Two-electron density-matrix bounds for triplet isocyanocarbene (HCNC), (8e, 7o)

The model geometry, chosen for the triplet, is planar Cs, with these bond lengths in Å: C1–N 1.28; C2–N 1.21; C1–H 1.07. Angles: C1–N–C2 180°, H–C1–N 137°. H is the Coulomb Hamiltonian of 8 electrons in the 7 natural orbitals of a ³A″ CASSCF/cc-pVDZ solution, with 6 inner orbitals (6 a′) kept full. This finite model is defined by its integrals in double precision, and its lower bounds say nothing about the continuum.

Orbitals (Cs labels; main atomic weights):
1 (a′): on C2; C2 2s 68%, C2 2p 29%
2 (a′): in-plane π(C–N); N 2p 66%, C2 2p 23%
3 (a″): π(C–N); N 2p 65%, C2 2p 22%
4 (a′): on C1; C1 2p 66%, C1 2s 15%
5 (a″): nonbonding π; C1 2p 75%, C2 2p 24%
6 (a″): π*(C–N); C2 2p 53%, N 2p 34%
7 (a′): in-plane π*(C2–N); C2 2p 62%, N 2p 31%

The determinant Φ with occupations |2221100⟩ and unpaired spins up lies at −130.6205 hartree. E is H's lowest triplet eigenvalue, in millihartree (mEh) from there, and −E will be called the correlation energy. How closely does each positivity condition bound E, and what does it forbid?

Energy bounds are rounded outwards (lower ones down, upper ones up). The gaps and percentages that follow come from the printed numbers, and are rounded down where marked ≥.

⟨H⟩ is linear in the one- and two-electron density matrices (the moments), so its minimum under conditions that every state obeys is a lower bound, here certified in interval arithmetic. The minimizing moments are called the optimum. With annihilators a, occupations n = a†a and their total N, ⟨B†B⟩ ≥ 0 for any linear combination B of monomials aa (D), a†a† (Q) or a†a (G). For aaa (T1) or a†aa (T2), the three-electron terms cancel in ⟨B†B + BB†⟩ ≥ 0. With S_z = S = 1, the sum rules are ⟨X(N↑ − 5)⟩ = ⟨X(N↓ − 3)⟩ = ⟨XS₊⟩ = 0 for X = 1 or a†a. They fix 10 ↑↑, 15 ↑↓ and 3 ↓↓ electron pairs, and 1, 8 and 6 hole pairs. The 903 distinct moments fill blocks of these sizes.
operators | A′ | A″
D, Q, ΔS_z = 0 | 25 | 24
D, Q, ΔS_z = ±1 | 9 | 12
G, ΔS_z = 0 | 50 | 48
G, ΔS_z = ±1 | 25 | 24
T1, ΔS_z = ±1/2 | 72 | 75
T1, ΔS_z = ±3/2 | 16 | 19
T2, ΔS_z = ±1/2 | 244 | 246
T2, ΔS_z = ±3/2 | 72 | 75

H couples Φ by V = 87 mEh to a function with occupations |2211110⟩ that lies Δ = 572 above it, so those two alone reach about Δ/2 − √(V² + Δ²/4) = −13. Full CI (300 ³A″ functions) gives a state Ψ with the leading weights |2221100⟩ 0.917, |2211110⟩ 0.016, |2111111⟩ 0.014, |2121101⟩ 0.0094, |2021102⟩ 0.0093, |2201120⟩ 0.0090 and occupations 1.982, 1.946, 1.944, 1.000, 0.996, 0.069, 0.064. Ψ proves E ≤ −89.552 and is numerically exact, so a lower bound's gap to that is its own slack. Among cheaper upper bounds, CISD (93 functions) gives −85.0, CISDT (221 functions) gives −88.39 and CISDTQ (290 functions) gives −89.552, with excitations counted by orbital occupations.

In the ladder, Pauli caps each spin orbital at one electron. An eigenvalue is the least value of a condition's mean square over B with coefficients of norm 1, and the last column has those below −10⁻⁵ of the next two conditions, at each optimum.
conditions | E ≥ | gap | gap over −E | seconds | eigenvalues
D | −3238 | 3148.448 | 3516% | 0.6 | Q −3.0, G −13
D+Pauli | −2646 | 2556.448 | 2855% | 0.4 | Q −1.0, G −4.8
DQ | −518 | 428.448 | 478% | 0.4 | G −1.1, T1 −0.39
DG | −113.9 | 24.348 | 27% | 0.8 | Q −0.047, T1 −0.047
DQG | −98.73 | 9.178 | 10% | 0.9 | T1 −0.010, T2 −0.018
DQG+T1 | −93.53 | 3.978 | 4.4% | 1.8 | T2 −0.0034
DQG+T2 | −90.249 | 0.697 | 0.78% | 10 | T1 −0.00003
DQG+T1+T2 | −90.248 | 0.696 | 0.78% | 11 | –

D alone lets orbital 1 [on C2] hold 3.99 electrons, and Pauli closes 19% of the D gap.

The D+Pauli optimum violates Q, for example on orbital 1 [on C2]. For B = a†₁↑a†₁↓, B†B = (1−n₁↑)(1−n₁↓) = 1 − n₁↑ − n₁↓ + n₁↑n₁↓ has the mean 0.009 in Ψ, but −0.997 in that optimum. In all, Q closes 83% of the D+Pauli gap. Imposing this inequality alone gives E ≥ −2407, or 11% of the gain from Q.

The DQ optimum violates G, for example on orbitals 3 [π(C–N)], 4 [on C1] and 5 [nonbonding π]. Take B₁ = a†₃↓a₄↓ and B₂ = a†₅↓a₄↓.
rounded mean of | Ψ | DQ
B₁†B₁ = (1−n₃↓)n₄↓ = n₄↓ − n₃↓n₄↓ | 0.002 | 0.157
B₂†B₂ = n₄↓(1−n₅↓) = n₄↓ − n₄↓n₅↓ | 0.011 | 0.006
B₁†B₂ = −n₄↓a†₅↓a₃↓ | 0.000 | 0.265
In the last column the cross term's size exceeds the Cauchy–Schwarz limit √(0.157×0.006) = 0.031. For B = B₁ − B₂, ⟨B†B⟩ = 0.157 + 0.006 − 2×0.265 = −0.367, against 0.013 in Ψ. In all, G closes 98% of the DQ gap. Imposing this 2×2 block alone gains next to nothing. All of G on these 3 orbitals gains next to nothing.

The DG optimum violates Q, for example on orbitals 2 [in-plane π(C–N)] and 7 [in-plane π*(C2–N)]. Take B₁ = a†₇↑a†₇↓ and B₂ = a†₂↑a†₂↓.
rounded mean of | Ψ | DG
B₁†B₁ = (1−n₇↑)(1−n₇↓) = 1 − n₇↑ − n₇↓ + n₇↑n₇↓ | 0.952 | 0.939
B₂†B₂ = (1−n₂↑)(1−n₂↓) = 1 − n₂↑ − n₂↓ + n₂↑n₂↓ | 0.010 | 0.011
B₁†B₂ = a₇↓a₇↑a†₂↑a†₂↓ = a†₂↑a†₂↓a₇↓a₇↑ | −0.096 | −0.125
In the last column the cross term's size exceeds the Cauchy–Schwarz limit √(0.939×0.011) = 0.102. For B = B₁ + 6B₂, ⟨B†B⟩ = 0.939 + 36×0.011 − 12×0.125 = −0.165, against 0.160 in Ψ. In all, Q closes 62% of the DG gap. Imposing this 2×2 block alone gains next to nothing. All of Q on these 2 orbitals gives E ≥ −113.3, or 4.0% of the gain from Q.

The DQG optimum violates T1, for example on orbitals 1 [on C2], 2 [in-plane π(C–N)] and 7 [in-plane π*(C2–N)]. Take B₁ = a₇↓a₁↓a₁↑ and B₂ = a₇↓a₂↓a₂↑ (braces are anticommutators).
rounded mean of | Ψ | DQG
{B₁†, B₁} = n₁↑n₁↓n₇↓ + (1−n₁↑)(1−n₁↓)(1−n₇↓) = 1 − n₁↑ − n₁↓ − n₇↓ + n₁↑n₁↓ + n₁↑n₇↓ + n₁↓n₇↓ | 0.0262 | 0.0219
{B₂†, B₂} = n₂↑n₂↓n₇↓ + (1−n₂↑)(1−n₂↓)(1−n₇↓) | 0.0042 | −0.0003
{B₁†, B₂} = [n₇↓ + (1−n₇↓)]a†₁↑a†₁↓a₂↓a₂↑ = a†₁↑a†₁↓a₂↓a₂↑ | 0.0065 | 0.0085
The last column's −0.0003 for B₂ is already impossible, and the cross term makes it worse. For B = B₁ − 2B₂, ⟨B†B + BB†⟩ = 0.0219 − 4×0.0003 − 4×0.0085 = −0.0133, against 0.0170 in Ψ. In all, T1 closes 57% of the DQG gap. Imposing this 2×2 block alone gives E ≥ −98.58, or 2.9% of the gain from T1. All of T1 on these 3 orbitals gives E ≥ −98.48, or 4.8% of that gain.

The DQG optimum violates T2, for example on orbitals 1 [on C2], 3 [π(C–N)], 4 [on C1] and 7 [in-plane π*(C2–N)]. Take B₁ = a†₃↓a₄↓a₁↓ and B₂ = a†₃↓a₇↓a₁↓.
rounded mean of | Ψ | DQG
{B₁†, B₁} = n₁↓(1−n₃↓)n₄↓ + (1−n₁↓)n₃↓(1−n₄↓) = n₃↓ − n₁↓n₃↓ + n₁↓n₄↓ − n₃↓n₄↓ | 0.0095 | 0.0001
{B₂†, B₂} = n₁↓(1−n₃↓)n₇↓ + (1−n₁↓)n₃↓(1−n₇↓) | 0.0084 | −0.0005
{B₁†, B₂} = [n₁↓(1−n₃↓) − (1−n₁↓)n₃↓]a†₄↓a₇↓ = (n₁↓ − n₃↓)a†₄↓a₇↓ | −0.0013 | −0.0033
The last column's −0.0005 for B₂ is already impossible, and the cross term makes it worse. For B = B₁ + B₂, ⟨B†B + BB†⟩ = 0.0001 − 0.0005 − 2×0.0033 = −0.0070, against 0.0153 in Ψ. In all, T2 closes 92% of the DQG gap. Imposing this 2×2 block alone gives E ≥ −98.69, or 0.5% of the gain from T2. All of T2 on these 4 orbitals gives E ≥ −98.39, or 4.0% of that gain.

The DQG+T1 optimum violates T2, for example on orbitals 1 [on C2] and 4 [on C1]. For B = a†₁↑a₄↓a₁↓, {B†, B} = (1−n₁↑)n₁↓n₄↓ + n₁↑(1−n₁↓)(1−n₄↓) = n₁↑ − n₁↑n₁↓ − n₁↑n₄↓ + n₁↓n₄↓ has the rounded mean 0.0000 in Ψ, but −0.0004 in that optimum. In all, T2 closes 83% of the DQG+T1 gap. Imposing this inequality alone gains next to nothing. All of T2 on these 2 orbitals gains next to nothing.

The optima's moments, here and above, are uncertified. In this selection, n with no arrow counts both spins, and S is an orbital's spin.
rounded mean of | Ψ | DQG+T1+T2 | DQG+T1 | DQG | DQ
n₁ | 1.982 | 1.981 | 1.976 | 1.966 | 1.390
n₂ | 1.946 | 1.944 | 1.940 | 1.937 | 1.618
n₃ | 1.944 | 1.942 | 1.938 | 1.936 | 1.622
n₄ | 1.000 | 1.000 | 1.002 | 1.003 | 1.140
n₅ | 0.996 | 0.996 | 0.996 | 0.998 | 1.159
n₆ | 0.069 | 0.070 | 0.075 | 0.081 | 0.504
n₇ | 0.064 | 0.066 | 0.072 | 0.078 | 0.567
a†₇↑a†₇↓a₂↓a₂↑ | −0.096 | −0.097 | −0.102 | −0.111 | −0.193
a†₆↑a†₆↓a₃↓a₃↑ | −0.094 | −0.095 | −0.099 | −0.108 | −0.203
a†₇↑a†₇↓a₁↓a₁↑ | −0.060 | −0.060 | −0.066 | −0.076 | −0.045
S₄·S₅ | 0.241 | 0.241 | 0.240 | 0.237 | 0.168
S₃·S₅ | −0.010 | −0.010 | −0.011 | −0.012 | −0.014

So −90.248 ≤ E ≤ −89.552. CISD provably holds at least 85.0/98.73 ≥ 86.0% of the correlation energy by DQG, and 85.0/90.248 ≥ 94.1% by DQG+T1+T2.